Spin conditions in density-matrix bounds: RhH⁺, (9e, 7o)

The bond length is set to 1.59 Å. H is the Coulomb Hamiltonian of 9 electrons in the 7 natural orbitals of a CASSCF/def2-TZVP (core potential on Rh) solution, averaged equally over ⁴B₁ and ²A₁, with 4 inner orbitals (2 a₁, 1 b₁, 1 b₂) kept full. This finite model is defined by its integrals in double precision, and its lower bounds say nothing about the continuum.

Orbitals (C2v labels; main atomic weights):
1 (a₁): σ; Rh 4d 51%, H 1s 43%
2 (b₂): Rh 4dπ
3 (a₂): Rh 4dδ
4 (b₁): Rh 4dπ
5 (a₁): Rh 4dδ
6 (a₁): σ*; Rh 4d 44%, H 1s 34%
7 (a₁): σ*; Rh 5s 60%, H 1s 20%, non-valence 16%

The determinant Φ with occupations |2221110⟩ and unpaired spins up lies at −109.9997 hartree. E is H's lowest quartet eigenvalue, in millihartree (mEh) from there, and −E will be called the correlation energy. How much does each way of imposing the spin tighten the lower bound, and can the bounds order the quartet and the doublet of this H?

Energy bounds are rounded outwards (lower ones down, upper ones up). The gaps and percentages that follow come from the printed numbers.

⟨H⟩ is linear in the one- and two-electron density matrices (the moments), so its minimum under conditions that every state obeys is a lower bound, here certified in interval arithmetic. The minimizing moments are called the optimum. With annihilators a, occupations n = a†a and their total N, ⟨B†B⟩ ≥ 0 for any linear combination B of monomials aa (D), a†a† (Q) or a†a (G). For aaa (T1) or a†aa (T2), the three-electron terms cancel in ⟨B†B + BB†⟩ ≥ 0. T2′ is ⟨B†B + CC†⟩ ≥ 0, where C is of type a†aa and B adds single annihilators to it.

Full CI (60 ⁴B₁ functions) gives a state Ψ with the leading weights |2221110⟩ 0.535, |2112210⟩ 0.426, |0221121⟩ 0.0087, |0112221⟩ 0.0070, |0221112⟩ 0.0047, |0112212⟩ 0.0038 and occupations 1.943, 1.556, 1.556, 1.443, 1.443, 1.011, 0.047. With such a weight, Φ may lie well above the Hartree–Fock determinant, which would make relative gaps look smaller. Another quartet has practically the same energy, so an optimum may resemble a mixture of states more than Ψ. Ψ proves E ≤ −38.311 and is numerically exact, so a lower bound's gap to that is its own slack. The lowest doublet (²A₁, led by |2222100⟩ 0.902, |0222120⟩ 0.032) is at most −48.871 and the lowest sextet (⁶A₂, led by |2121111⟩ 0.720, |1121121⟩ 0.264) is at most 262.6.

With only ⟨X(N − 9)⟩ = 0, for X = 1 or a†a, every spin is admitted, so the doublet caps the bound at −48.871. ⟨X(S_z − 3/2)⟩ = 0 admits every S ≥ 3/2. ⟨S²⟩ = 15/4 on spin-averaged moments admits mixtures, such as 5/8 doublet and 3/8 sextet (5/8×3/4 + 3/8×35/4 = 15/4). Those trial states give 5/8×(−48.871) + 3/8×262.6 ≈ 67.9, which is above E, so this mixture does no harm. One can also fix ⟨S²⟩ together with any S_z of the quartet. In the top component, S_z = 3/2, which is Ψ's and has 6 ↑ and 3 ↓ electrons, ⟨S₋S₊⟩ = 15/4 − 3/2×5/2 = 0, so ⟨XS₊⟩ = 0 as well.

Lower bounds on E, with gaps over the correlation energy (– was not run):
imposed | moments | DQG | DQG+T1 | DQG+T1+T2′ | seconds | ⟨S²⟩ at DQG
no spin | 215 | −59.7 (56%) | −56.54 (48%) | −50.30 (31%) | 0.2/0.4/1.8 | 1.71
S², averaged | 215 | −51.69 (35%) | −46.44 (21%) | −39.350 (2.7%) | 0.2/0.2/1.5 | 3.75
S_z = 3/2 alone | 513 | −40.72 (6.3%) | −38.398 (0.23%) | – | 0.5/1.1 | 3.75
S², S_z = 1/2 | 513 | −50.65 (32%) | −44.72 (17%) | – | 0.6/1.1 | 3.75
S², S_z = 3/2, S₊ | 513 | −40.65 (6.1%) | −38.384 (0.19%) | −38.314 (0.0078%) | 0.7/1.3/7.8 | 3.75

The top component closes 83% of the averaged DQG gap. In a true quartet, the projection theorem gives that component's n↑, n↓ = n/2 ± 2/5 ⟨s·S⟩ for an orbital with occupation n and spin s. At the DQG optima (uncertified):
orbital | n↑, n↓ in Ψ | top component | averaged n | averaged ⟨s·S⟩ | implied n↑, n↓
1 | 0.974, 0.968 | 0.970, 0.963 | 1.912 | 0.034 | 0.970, 0.942
2 | 1.000, 0.557 | 1.000, 0.509 | 1.554 | 0.565 | 1.003, 0.551
3 | 1.000, 0.557 | 1.000, 0.694 | 1.508 | 0.627 | 1.005, 0.503
4 | 1.000, 0.444 | 1.000, 0.494 | 1.543 | 0.579 | 1.003, 0.540
5 | 1.000, 0.444 | 0.999, 0.303 | 1.355 | 0.779 | 0.989, 0.366
6 | 0.991, 0.020 | 0.991, 0.024 | 1.050 | 1.140 | 0.981, 0.069
7 | 0.036, 0.011 | 0.041, 0.013 | 0.077 | 0.025 | 0.049, 0.029
No quartet has n₂↑ = 1.003, n₃↑ = 1.005 or n₄↑ = 1.003.

Even in the top component, the DQG optimum violates T1, for example on orbitals 1 [σ], 2 [Rh 4dπ] and 3, 5 [Rh 4dδ]. Take B₁ = a₃↓a₂↓a₁↓ and B₂ = a₅↓a₃↓a₂↓ (braces are anticommutators).
rounded mean of | Ψ | DQG
{B₁†, B₁} = n₁↓n₂↓n₃↓ + (1−n₁↓)(1−n₂↓)(1−n₃↓) = 1 − n₁↓ − n₂↓ − n₃↓ + n₁↓n₂↓ + n₁↓n₃↓ + n₂↓n₃↓ | 0.552 | 0.358
{B₂†, B₂} = n₂↓n₃↓n₅↓ + (1−n₂↓)(1−n₃↓)(1−n₅↓) | 0.000 | −0.002
{B₁†, B₂} = [n₂↓n₃↓ − (1−n₂↓)(1−n₃↓)]a†₁↓a₅↓ = −(1 − n₂↓ − n₃↓)a†₁↓a₅↓ | −0.004 | −0.061
The last column's −0.002 for B₂ is already impossible, and the cross term makes it worse. For B = B₁ + 4B₂, ⟨B†B + BB†⟩ = 0.358 − 16×0.002 − 8×0.061 = −0.162, against 0.520 in Ψ. Alone, this 2×2 block gives E ≥ −40.59, closing 2.6% of the gap.

There too, the DQG optimum violates T2, for example on orbitals 1 [σ], 4 [Rh 4dπ] and 5 [Rh 4dδ]. Take B₁ = a†₁↑a₅↓a₄↓ and B₂ = a†₁↑a₄↓a₁↓.
rounded mean of | Ψ | DQG
{B₁†, B₁} = (1−n₁↑)n₄↓n₅↓ + n₁↑(1−n₄↓)(1−n₅↓) = n₁↑ − n₁↑n₄↓ − n₁↑n₅↓ + n₄↓n₅↓ | 0.553 | 0.355
{B₂†, B₂} = (1−n₁↑)n₁↓n₄↓ + n₁↑(1−n₁↓)(1−n₄↓) | 0.005 | 0.004
{B₁†, B₂} = −[(1−n₁↑)n₄↓ − n₁↑(1−n₄↓)]a†₅↓a₁↓ = (n₁↑ − n₄↓)a†₅↓a₁↓ | −0.004 | −0.061
In the last column the cross term's size exceeds the Cauchy–Schwarz limit √(0.355×0.004) = 0.038. For B = B₁ + 4B₂, ⟨B†B + BB†⟩ = 0.355 + 16×0.004 − 8×0.061 = −0.069, against 0.601 in Ψ. Alone, this 2×2 block gives E ≥ −40.63, closing 0.9% of the gap.

With averaged moments, the DQG optimum violates T1, for example on orbitals 1 [σ] and 6, 7 [σ*]. Take B₁ = a₇↑a₆↓a₁↑ and B₂ = a₇↑a₆↑a₁↓.
rounded mean of | averaged Ψ | DQG
{B₁†, B₁} = n₁↑n₆↓n₇↑ + (1−n₁↑)(1−n₆↓)(1−n₇↑) = 1 − n₁↑ − n₆↓ − n₇↑ + n₁↑n₆↓ + n₁↑n₇↑ + n₆↓n₇↑ | 0.001 | 0.001
{B₂†, B₂} = n₁↓n₆↑n₇↑ + (1−n₁↓)(1−n₆↑)(1−n₇↑) | 0.001 | −0.002
{B₁†, B₂} = [n₇↑ + (1−n₇↑)]a†₁↑a†₆↓a₆↑a₁↓ = a†₁↑a†₆↓a₆↑a₁↓ | 0.001 | 0.007
The last column's −0.002 for B₂ is already impossible, and the cross term makes it worse. For B = B₁ − B₂, ⟨B†B + BB†⟩ = 0.001 − 0.002 − 2×0.007 = −0.015, against 0.000 in the averaged Ψ.

The doublet is bounded with averaged moments and ⟨S²⟩ = 3/4. With the top component's bounds and the two trial energies, that encloses its height above the quartet.
conditions | doublet ≥ | at least | at most
DQG | −57.49 | −57.49 − (−38.311) = −19.179 | −48.871 − (−40.65) = −8.221
DQG+T1 | −54.85 | −54.85 − (−38.311) = −16.539 | −48.871 − (−38.384) = −10.487
DQG+T1+T2′ | −49.438 | −49.438 − (−38.311) = −11.127 | −48.871 − (−38.314) = −10.557
DQG proves that the doublet is the lower of the two in these orbitals, and the last rung pins the splitting to a width of 0.570, or 5.4% of the trial energies' difference.